Temple and Schur bounds for Ni₅ as a centred tetrahedron

All 5 sites are Ni²⁺ (s = 1). H = Σ J Sᵢ·Sⱼ over 10 bonds (model values, cm⁻¹):
J = 12 on 1–2, 1–3, 1–4, 2–3, 2–4
J = 10 on 2–5
J = 8 on 3–4
J = −8 on 1–5, 3–5, 4–5
Bound E(S), the lowest energy of total spin S, and find the ground state's spin.

Bounds are rounded outwards (lower ones down, upper ones up), and the squared elements w and the terms of Schur's sum are rounded up. Errors and differences come from the printed numbers.

With S(…) summing spins, H is H₀ = 8 S₃·S₄ + 12 S₁·S(3,4) − 8 S(1,3,4)·S₅ + 12 S(1,3,4,5)·S₂ plus V = −2 S₂·S₅. If S(3,4), S(1,3,4) and S(1,3,4,5) have spins a, b and c, H₀ has Kambe's levels ε = −2 a(a+1) + 10 b(b+1) − 10 c(c+1) + 6 S(S+1) − 32. Also −2 S₂·S₅ ≥ −2×1×1 = −2.

By Weyl, a sector's nth level is at least its nth ε − 2; ρ is this bound for n = 2. Its first Kambe state has ⟨H⟩ = η ≥ E, where each bond of V adds J × projection factors × the dot product of the groups it joins. V's squared elements w to other states follow from 6j symbols, and only nonzero ones are listed. Temple gives E ≥ η − Σw/(ρ − η) if η < ρ. The Schur complement gives E ≥ L if L < ρ and Σ w/(ε − 2 − L) ≤ η − L.

S = 1, 15 multiplets: (a, b, c) = (2, 1, 2) at ε = −72, (1, 1, 2) at −64, (0, 1, 2) at −60, (1, 0, 1) at −44, …
  η = −72 − 2×(1/2)×(−3) = −69, and ρ = −66.
  To (2, 1, 1) at −32: w = 2²×5/12 < 1.667
  Temple: E ≥ −69 − 1.667/3 ≥ −69.5557.
  Schur: L = −69.0476 works, as 1.667/35.0476 ≤ 0.04757 ≤ 0.0476.

S = 2, 15 multiplets: (a, b, c) = (2, 2, 3) at ε = −68, (1, 2, 3) at −60, (2, 1, 2) at −48, (1, 1, 2) at −40, …
  η = −68 − 2×(1/3)×(−4) = −196/3, between −65.33334 and −65.33333, and ρ = −62.
  To (2, 2, 2) at −8: w = 2²×28/45 < 2.489
  Temple: E ≥ −65.33334 − 2.489/3.33333 ≥ −66.0801.
  Schur: L = −65.3783 works, as 2.489/55.3783 ≤ 0.04495 ≤ 0.04496.

Diagonalization certifies −69.043917 ≤ E(1) ≤ −69.043916. Errors from that upper end, relative to η − E ≈ −69 + 69.043916 = 0.043916, with Schur and Ritz keeping the lowest Kambe states exactly:
  Weyl: ≥ −74 (11285%)
  Temple: ≥ −69.5557 (1165%)
  1 to 3 states: ≥ −69.0476 (8.4%), ≤ −69 (100%)
  6 to 9 states: ≥ −69.043921 (0.011%), ≤ −69.04380 (0.26%)
  14 states: ≥ −69.043917 (<0.01%), ≤ −69.043916 (<0.01%)

For other spins Weyl gives E(0) ≥ −58 from (1, 0, 1), E(3) ≥ −54 from (2, 3, 4), E(4) ≥ −6 from (2, 3, 4), and no less for the rest. So S = 1 is lowest, by between −65.3783 + 69.043916 = 3.665616 and −65.33333 + 69.043917 = 3.710587 cm⁻¹.